Density-matrix bounds for chlorous acid (HOClO) as Cl–O1–H bends, (6e, 6o)

The model geometry is C1, with these bond lengths in Å: Cl–O1 1.72; Cl–O2 1.52; O1–H 0.97. Angles: O2–Cl–O1 114°, H–O1–Cl 104°. Dihedral: H–O1–Cl–O2 75°. From there the angle Cl–O1–H is set to θ = 75°, 90°, 105°, 120°, 135°, 150°, 165° and 180°, the two arms turning rigidly. At each point H is the Coulomb Hamiltonian of 6 electrons in the 6 natural orbitals of a singlet CASSCF/def2-SVP solution, with 14 inner orbitals kept full. This finite model is defined by its integrals in double precision, and its lower bounds say nothing about the continuum.

Orbitals at 105° (main atomic weights):
1: σ(O1–H); O1 2p 65%, H 1s 29%
2: σ(Cl–O2); O2 2p 56%, Cl 3p 39%
3: mixed; O2 2p 73%, O1 2p 17%
4: σ*(Cl–O1); Cl 3p 34%, O1 2p 22%, O2 2p 22%, non-valence 14%
5: σ*(Cl–O2); Cl 3p 42%, O2 2p 37%
6: σ*(O1–H); H 1s 60%, O1 2p 23%

E(θ) is H's lowest singlet eigenvalue, in millihartree (mEh) from −609.280 hartree. The correlation energy will mean its depth below the restricted Hartree–Fock solution of H that is reached from Φ, the closed-shell determinant of these orbitals with most weight in that state. How do the lower bounds hold up along this path, and do MP2 or coupled cluster fall below them?

Energy bounds are rounded outwards (lower ones down, upper ones up), and MP2, CCSD and CCSD(T) energies towards E. The bounds' gaps, and the percentages that follow, come from the printed numbers.

⟨H⟩ is linear in the one- and two-electron density matrices (the moments), so its minimum under conditions that every state obeys is a lower bound, here certified in interval arithmetic. The minimizing moments are called the optimum. With annihilators a, occupations n = a†a and their total N, ⟨B†B⟩ ≥ 0 for any linear combination B of monomials aa (D), a†a† (Q) or a†a (G). For aaa (T1) or a†aa (T2), the three-electron terms cancel in ⟨B†B + BB†⟩ ≥ 0. The moments are spin-invariant, and obey the sum rules ⟨X(N − 6)⟩ = ⟨XS_z⟩ = 0 for X = 1 or a†a.

Full CI gives the trial state Ψ, which is numerically exact, so the gaps below are the lower bounds' own slack.
θ | natural occupations | weight of Φ | correlation energy | E ≤
75° | 1.98 1.96 1.93 0.07 0.04 0.02 | 0.94 | 99.9 | −69.561
90° | 1.98 1.96 1.93 0.07 0.04 0.02 | 0.94 | 98.9 | −94.163
105° | 1.98 1.96 1.94 0.06 0.04 0.02 | 0.94 | 98.3 | −101.625
120° | 1.98 1.96 1.93 0.07 0.04 0.02 | 0.94 | 98.6 | −96.431
135° | 1.98 1.96 1.93 0.07 0.04 0.02 | 0.94 | 99.9 | −82.559
150° | 1.98 1.96 1.93 0.07 0.04 0.02 | 0.94 | 101 | −64.163
165° | 1.98 1.96 1.92 0.08 0.04 0.02 | 0.93 | 102 | −46.985
180° | 1.99 1.96 1.92 0.08 0.04 0.01 | 0.93 | 102 | −39.210

Lower bounds, with each gap as a share of the correlation energy:
θ | DQ | DQG | DQG+T1 | DQG+T1+T2
75° | −350 (281%) | −74.18 (4.6%) | −71.75 (2.2%) | −70.029 (0.47%)
90° | −371 (280%) | −98.47 (4.4%) | −96.20 (2.1%) | −94.608 (0.45%)
105° | −377 (280%) | −105.73 (4.2%) | −103.580 (2.0%) | −102.059 (0.44%)
120° | −372 (279%) | −100.44 (4.1%) | −98.367 (2.0%) | −96.862 (0.44%)
135° | −358 (276%) | −86.55 (4.0%) | −84.516 (2.0%) | −82.995 (0.44%)
150° | −339 (272%) | −68.21 (4.0%) | −66.154 (2.0%) | −64.603 (0.44%)
165° | −318 (266%) | −51.70 (4.6%) | −49.02 (2.0%) | −47.432 (0.44%)
180° | −305 (261%) | −44.71 (5.4%) | −41.29 (2.0%) | −39.663 (0.44%)
mean seconds | 0.1 | 0.2 | 0.4 | 2.1

Next is the DQG optimum, uncertified. An eigenvalue is the least value of a condition's mean square over B with coefficients of norm 1 (– if above −10⁻⁵).
θ | DQG gap | largest difference from Ψ's occupations | T1 eigenvalue | T2 eigenvalue | gap closed by T1
75° | 4.619 | 0.0063 | −0.0062 | −0.0099 | 53%
90° | 4.307 | 0.0060 | −0.0069 | −0.013 | 53%
105° | 4.105 | 0.0058 | −0.0066 | −0.012 | 52%
120° | 4.009 | 0.0060 | −0.0058 | −0.0094 | 52%
135° | 3.991 | 0.0065 | −0.0059 | −0.0090 | 51%
150° | 4.047 | 0.0069 | −0.0061 | −0.0092 | 51%
165° | 4.715 | 0.0075 | −0.0058 | −0.0091 | 57%
180° | 5.50 | 0.0083 | −0.0055 | −0.0087 | 62%

At 105°, Ψ has the leading weights |222000⟩ 0.939, |220200⟩ 0.022, |211110⟩ 0.016 (digits are occupations of that point's natural orbitals, in order). The DQG optimum violates T1, for example on orbitals 2 [σ(Cl–O2)], 5 [σ*(Cl–O2)] and 6 [σ*(O1–H)]. Take B₁ = a₆↑a₅↓a₅↑ and B₂ = a₆↑a₂↓a₂↑ (braces are anticommutators).
rounded mean of | Ψ | DQG
{B₁†, B₁} = n₅↑n₅↓n₆↑ + (1−n₅↑)(1−n₅↓)(1−n₆↑) = 1 − n₅↑ − n₅↓ − n₆↑ + n₅↑n₅↓ + n₅↑n₆↑ + n₅↓n₆↑ | 0.962 | 0.976
{B₂†, B₂} = n₂↑n₂↓n₆↑ + (1−n₂↑)(1−n₂↓)(1−n₆↑) | 0.021 | 0.007
{B₁†, B₂} = [n₆↑ + (1−n₆↑)]a†₅↑a†₅↓a₂↓a₂↑ = a†₅↑a†₅↓a₂↓a₂↑ | −0.102 | −0.111
In the last column the cross term's size exceeds the Cauchy–Schwarz limit √(0.976×0.007) = 0.083. For B = B₁ + 7B₂, ⟨B†B + BB†⟩ = 0.976 + 49×0.007 − 14×0.111 = −0.235, against 0.563 in Ψ. Alone, this 2×2 block gains next to nothing.

That optimum also violates T2, for example on orbitals 1 [σ(O1–H)], 2 [σ(Cl–O2)] and 5 [σ*(Cl–O2)]. Take B₁ = a†₁↓a₅↓a₅↑ and B₂ = a†₁↓a₂↓a₂↑.
rounded mean of | Ψ | DQG
{B₁†, B₁} = (1−n₁↓)n₅↑n₅↓ + n₁↓(1−n₅↑)(1−n₅↓) = n₁↓ − n₁↓n₅↑ − n₁↓n₅↓ + n₅↑n₅↓ | 0.962 | 0.977
{B₂†, B₂} = (1−n₁↓)n₂↑n₂↓ + n₁↓(1−n₂↑)(1−n₂↓) | 0.021 | 0.007
{B₁†, B₂} = [(1−n₁↓) + n₁↓]a†₅↑a†₅↓a₂↓a₂↑ = a†₅↑a†₅↓a₂↓a₂↑ | −0.102 | −0.111
In the last column the cross term's size exceeds the Cauchy–Schwarz limit √(0.977×0.007) = 0.083. For B = B₁ + 7B₂, ⟨B†B + BB†⟩ = 0.977 + 49×0.007 − 14×0.111 = −0.234, against 0.563 in Ψ. Alone, this 2×2 block gains next to nothing.

At 180°, where the DQG gap is largest in mEh, Ψ has the leading weights |222000⟩ 0.934, |220200⟩ 0.027, |211110⟩ 0.019. The DQG optimum violates T1, for example on orbitals 2 [σ(Cl–O2)], 3 [in-plane π(Cl–O2)], 4 [mixed] and 5 [σ*(Cl–O2)]. Take B₁ = a₄↓a₃↑a₂↑ and B₂ = a₅↑a₂↓a₂↑.
rounded mean of | Ψ | DQG
{B₁†, B₁} = n₂↑n₃↑n₄↓ + (1−n₂↑)(1−n₃↑)(1−n₄↓) = 1 − n₂↑ − n₃↑ − n₄↓ + n₂↑n₃↑ + n₂↑n₄↓ + n₃↑n₄↓ | 0.0068 | 0.0066
{B₂†, B₂} = n₂↑n₂↓n₅↑ + (1−n₂↑)(1−n₂↓)(1−n₅↑) | 0.0008 | −0.0005
{B₁†, B₂} = [n₂↑ + (1−n₂↑)]a†₃↑a†₄↓a₅↑a₂↓ = a†₃↑a†₄↓a₅↑a₂↓ | 0.0021 | 0.0041
The last column's −0.0005 for B₂ is already impossible, and the cross term makes it worse. For B = B₁ − 2B₂, ⟨B†B + BB†⟩ = 0.0066 − 4×0.0005 − 4×0.0041 = −0.0118, against 0.0016 in Ψ. Alone, this 2×2 block gives E ≥ −44.60, closing 2.0% of the gap.

That optimum also violates T2, for example on orbitals 2 [σ(Cl–O2)], 3 [in-plane π(Cl–O2)], 4 [mixed] and 5 [σ*(Cl–O2)]. Take B₁ = a†₂↓a₃↑a₂↑ and B₂ = a†₄↓a₅↑a₂↑.
rounded mean of | Ψ | DQG
{B₁†, B₁} = n₂↑(1−n₂↓)n₃↑ + (1−n₂↑)n₂↓(1−n₃↑) = n₂↓ − n₂↑n₂↓ + n₂↑n₃↑ − n₂↓n₃↑ | 0.0067 | 0.0082
{B₂†, B₂} = n₂↑(1−n₄↓)n₅↑ + (1−n₂↑)n₄↓(1−n₅↑) | 0.0008 | −0.0006
{B₁†, B₂} = [n₂↑ + (1−n₂↑)]a†₃↑a†₄↓a₅↑a₂↓ = a†₃↑a†₄↓a₅↑a₂↓ | 0.0021 | 0.0041
The last column's −0.0006 for B₂ is already impossible, and the cross term makes it worse. For B = B₁ − 2B₂, ⟨B†B + BB†⟩ = 0.0082 − 4×0.0006 − 4×0.0041 = −0.0106, against 0.0015 in Ψ. Alone, this 2×2 block gives E ≥ −44.62, closing 1.6% of the gap.

MP2, CCSD (iterated from the CISD amplitudes) and CCSD(T) are floating-point values for the same H, on the restricted Hartree–Fock solution that Φ relaxes to.
θ | HOMO–LUMO gap (hartree) | MP2 | CCSD | CCSD(T)
75° | 0.69 | −49.8 | −67.82 | −68.93
90° | 0.72 | −74.6 | −92.54 | −93.55
105° | 0.73 | −82.3 | −100.05 | −101.01
120° | 0.72 | −77.2 | −94.84 | −95.80
135° | 0.71 | −63.4 | −80.91 | −81.88
150° | 0.70 | −45.1 | −62.45 | −63.43
165° | 0.68 | −28.2 | −45.22 | −46.20
180° | 0.68 | −20.6 | −37.40 | −38.40
All the values shown lie above the upper bounds, and so above E.

One point's lower bound and another's upper bound enclose E(180°) − E(105°), which the trial energies put at 62.415.
conditions | at least | at most | width over that
DQG | −44.71 − (−101.625) = 56.915 | −39.210 − (−105.73) = 66.52 | 15%
DQG+T1 | −41.29 − (−101.625) = 60.335 | −39.210 − (−103.580) = 64.37 | 6.5%
DQG+T1+T2 | −39.663 − (−101.625) = 61.962 | −39.210 − (−102.059) = 62.849 | 1.4%
DQG proves that 105° is the lowest of these points in this orbital space, whereas DQ cannot rule out 75°, 90°, 120°, 135°, 150°, 165° or 180°.